Ground-state energy in 3 dimensions of matter with the Yukawa repulsion exp(−2r)/r

Identical classical particles lie in 3 dimensions at mean density 1, with the pair energy v(r) = exp(−2r)/r. Bound e₀, the infimum of the energy per particle e over all periodic configurations, with any cell and any number of particles in it.

Bounds are rounded outwards (lower ones down, upper ones up). Gaps come from the printed bounds.

The potential is a mixture of Gaussians, v = ∫ exp(−τr²) dμ with dμ = exp(−1/τ) dτ/√(πτ). Each is positive and has a positive transform, so it contributes at least the larger of 0 and [(π/τ)^(3/2) − 1]/2. So split v at τ = π into the narrow part s and the wide part w, with ŵ(k) = ∫₀^π (π/τ)^(3/2) exp(−π²k²/τ) dμ. Poisson summation gives
e = b + ½ Σ n s(r) + ½ Σ m ŵ(k),
where n is the mean number of partners at distance r, m ≥ 0 is the Bragg intensity at |k| > 0 (1 for each reciprocal vector of a lattice), and transforms use exp(−2πik·x). Both sums are nonnegative, as in Onsager's argument, so e₀ ≥ b = [ŵ(0) − w(0)]/2 ≈ (2.2851233 − 0.6048797)/2, which rounds down to 0.8401218.

Crystals, with both sums taken over all shells and their tails bounded:
crystal | first two r (n) | ½ Σ n s | first two k (m) | ½ Σ m ŵ | e, at most
fcc | 1.122 (12), 1.587 (6) | 0.0201943 | 1.091 (8), 1.26 (6) | 0.0198534 | 0.880170
bcc | 1.091 (8), 1.26 (6) | 0.0204774 | 1.122 (12), 1.587 (6) | 0.0195920 | 0.880192
ideal hcp | 1.122 (12), 1.587 (6) | 0.020195 | 1.029 (1.5), 1.091 (2) | 0.019884 | 0.880201
A15 | 1 (1.5), 1.118 (6) | 0.021538 | 1 (1.5), 1.118 (6) | 0.020859 | 0.882519
simple cubic | 1 (6), 1.414 (12) | 0.029592 | 1 (6), 1.414 (12) | 0.028514 | 0.898228
diamond | 0.866 (4), 1.414 (12) | 0.055551 | 0.866 (4), 1.414 (12) | 0.052876 | 0.948549

The sums can't both be small. For any radial Schwartz function g, Σ n g(r) − Σ m ĝ(k) = ĝ(0) − g(0), so g ≤ s and ĝ ≥ −ŵ give Cohn and Kumar's bound e₀ ≥ b + [ĝ(0) − g(0)]/2. One shell, the same in r and k, satisfies this identity for every cubic in x = πr² times e⁻ˣ if 8x² − 42x + 35 = 0 and n = m = eˣ/((4/3)x − 1). The larger root is x = 4.211, so r = 1.1578 and n = 14.61. A cubic can thus gain at most (14.61/2)(0.002451 + 0.002382), which rounds up to 0.0354. With x = πr² and y = πk², the transform takes x, x², x³ times e⁻ˣ to 1.5 − y, 3.75 − 5y + y², 13.125 − 26.25y + 10.5y² − y³ times e⁻ʸ. So
g = (−0.0316 + 0.021x + 0.0314x² − 0.00602x³) e⁻ˣ has
ĝ = (0.0386375 − 0.019975y − 0.03181y² + 0.00602y³) e⁻ʸ.
Interval arithmetic proves both inequalities for this pair, which gains 0.03511875: e₀ ≥ 0.8752.

Optimized polynomials, verified in the same way. Gaps are relative to the correlation energy, 0.6906, by which the upper bound undercuts the 1.5708 of uncorrelated particles. The shells (uncertified) are the first with a weight over 0.001 in the relaxed optimum, the cheapest n, m ≥ 0 that obey Poisson's formula to that degree. No configuration need have them.
degree | r (n) | k (m) | lower bound | gap | seconds
3 | 1.158 (14.6) | 1.158 (14.6) | 0.87542 | 0.69% | 0.06
7 | 1.144 (13.5), 1.918 (33.5) | 1.144 (13.5), 1.918 (33.5) | 0.87720 | 0.43% | 0.09
11 | 1.142 (13.4), 1.886 (27.8) | 1.142 (13.4), 1.886 (27.8) | 0.87734 | 0.41% | 0.1
19 | 1.142 (13.4), 1.871 (25) | 1.142 (13.4), 1.871 (25) | 0.87739 | 0.40% | 0.2
31 | 1.142 (13.4), 1.871 (24.9) | 1.142 (13.4), 1.871 (24.9) | 0.877400 | 0.40% | 0.2
So 0.877400 ≤ e₀ ≤ 0.880170.

On the fcc crystal, the slack n (s − g)/2 or m (ŵ + ĝ)/2 of the last g is shared as 5.0% at r = 1.122, 25.1% at r = 1.587, 1.0% at r = 1.944, 26.4% at k = 1.091, 38.1% at k = 1.26, 2.5% at k = 1.782 and 1.9% farther out.

With the g of degree 31, Σ n (s − g) is at most twice the gap of 0.002770 in any configuration at least as good as the best crystal here. For r ≤ 0.9, s − g ≥ 0.01, so a particle averages at most 0.56 partners there, where an ideal gas has 3.1.